Testing six moments of three qubits

X, Y, Z are Pauli matrices. Does any state have these means?
  (a) ⟨X₂Z₃⟩ = 0.4, ⟨Y₂Y₃⟩ = −0.2, ⟨Z₁X₂⟩ = −0.4, ⟨X₁X₂X₃⟩ = 0.4, ⟨X₁Z₂Z₃⟩ = 0.4, ⟨Y₁Y₂Z₃⟩ = −0.8
  (b) ⟨X₂Z₃⟩ = −0.7, ⟨Y₂Y₃⟩ = −0.5, ⟨Z₁X₂⟩ = 0.4, ⟨X₁X₂X₃⟩ = −0.1, ⟨X₁Z₂Z₃⟩ = −0.7, ⟨Y₁Y₂Z₃⟩ = −0.6
  (c) ⟨X₂Z₃⟩ = 0.7, ⟨Y₂Y₃⟩ = −0.5, ⟨Z₁X₂⟩ = −0.2, ⟨X₁X₂X₃⟩ = −0.2, ⟨X₁Z₂Z₃⟩ = 0.4, ⟨Y₁Y₂Z₃⟩ = −0.6
  (d) ⟨X₂Z₃⟩ = −0.1, ⟨Y₂Y₃⟩ = 0.7, ⟨Z₁X₂⟩ = 0.8, ⟨X₁X₂X₃⟩ = −0.2, ⟨X₁Z₂Z₃⟩ = 0.3, ⟨Y₁Y₂Z₃⟩ = 0.4

(a) For A = x₁ + x₂·iY₁Z₂ + x₃·iX₁Y₂ + x₄·X₂Z₃ + x₅·iX₁Y₃ with real x, every state has ⟨A†A⟩ = xᵀMx ≥ 0. Here Mᵢⱼ is the real part of ⟨Oᵢ†Oⱼ⟩, for the operators O in A:
  M₁₁ = 1; M₁₂ = 0; M₁₃ = 0; M₁₄ = ⟨X₂Z₃⟩; M₁₅ = 0
  M₂₂ = 1; M₂₃ = −⟨Z₁X₂⟩; M₂₄ = ⟨Y₁Y₂Z₃⟩; M₂₅ = 0
  M₃₃ = 1; M₃₄ = −⟨X₁Z₂Z₃⟩; M₃₅ = ⟨Y₂Y₃⟩
  M₄₄ = 1; M₄₅ = ⟨X₁X₂X₃⟩
  M₅₅ = 1
With the given numbers, M = [[1, 0, 0, 0.4, 0], [0, 1, 0.4, −0.8, 0], [0, 0.4, 1, −0.4, −0.2], [0.4, −0.8, −0.4, 1, 0.4], [0, 0, −0.2, 0.4, 1]]. No principal 2 × 2 minor is negative. Completing squares,
  5xᵀMx = (1/5)(5x₁ + 2x₄)² + (1/5)(5x₂ + 2x₃ − 4x₄)² + (1/25)(−2x₃ + 5x₄ + 10x₅)² + (1/25)(−x₃ + 5x₅)² + 4x₃².

No square has a negative coefficient, which proves nothing by itself. But the means are those of 2|↑↑↑⟩ + |↓↑↑⟩ + 2|↓↓↑⟩ + |↓↓↓⟩ (with Z = 1 on ↑), of squared norm 10.

(b) With the given numbers, M = [[1, 0, 0, −0.7, 0], [0, 1, −0.4, −0.6, 0], [0, −0.4, 1, 0.7, −0.5], [−0.7, −0.6, 0.7, 1, −0.1], [0, 0, −0.5, −0.1, 1]]. Completing squares,
  10xᵀMx = (1/10)(10x₁ − 7x₄)² + (2/5)(5x₂ − 2x₃ − 3x₄)² + (1/10)(−5x₃ − x₄ + 10x₅)² + (1/140)(41x₃ + 14x₄)² − (171/28)x₃².

The squared forms are independent, so a negative coefficient makes xᵀMx negative for some x, and no state has these means. For example, A = 1 + iY₁Z₂ − iX₁Y₂ + 2X₂Z₃ demands 7 + 4⟨X₂Z₃⟩ + 2⟨Z₁X₂⟩ + 4⟨Y₁Y₂Z₃⟩ + 4⟨X₁Z₂Z₃⟩ ≥ 0, but 7 + 4·(−0.7) + 2·0.4 + 4·(−0.6) + 4·(−0.7) = −0.2.

(c) With the given numbers, M = [[1, 0, 0, 0.7, 0], [0, 1, 0.2, −0.6, 0], [0, 0.2, 1, −0.4, −0.5], [0.7, −0.6, −0.4, 1, −0.2], [0, 0, −0.5, −0.2, 1]]. Completing squares,
  10xᵀMx = (1/10)(10x₁ + 7x₄)² + (2/5)(5x₂ + x₃ − 3x₄)² + (1/10)(−5x₃ − 2x₄ + 10x₅)² + (1/110)(−38x₃ + 11x₄)² − (663/110)x₃².

No state has these means: A = 1 − iY₁Z₂ − iX₁Y₂ − 2X₂Z₃ − iX₁Y₃ demands 8 − 4⟨X₂Z₃⟩ − 2⟨Z₁X₂⟩ + 4⟨Y₁Y₂Z₃⟩ − 4⟨X₁Z₂Z₃⟩ + 2⟨Y₂Y₃⟩ + 4⟨X₁X₂X₃⟩ ≥ 0, but 8 − 4·0.7 − 2·(−0.2) + 4·(−0.6) − 4·0.4 + 2·(−0.5) + 4·(−0.2) = −0.2.

(d) With the given numbers, M = [[1, 0, 0, −0.1, 0], [0, 1, −0.8, 0.4, 0], [0, −0.8, 1, −0.3, 0.7], [−0.1, 0.4, −0.3, 1, −0.2], [0, 0, 0.7, −0.2, 1]]. Completing squares,
  10xᵀMx = (1/10)(10x₁ − x₄)² + (2/5)(5x₂ − 4x₃ + 2x₄)² + (1/10)(7x₃ − 2x₄ + 10x₅)² + (1/790)(16x₃ + 79x₄)² − (1283/790)x₃².

No state has these means: A = 2iY₁Z₂ + 2iX₁Y₂ − iX₁Y₃ demands 9 − 8⟨Z₁X₂⟩ − 4⟨Y₂Y₃⟩ ≥ 0, but 9 − 8·0.8 − 4·0.7 = −0.2.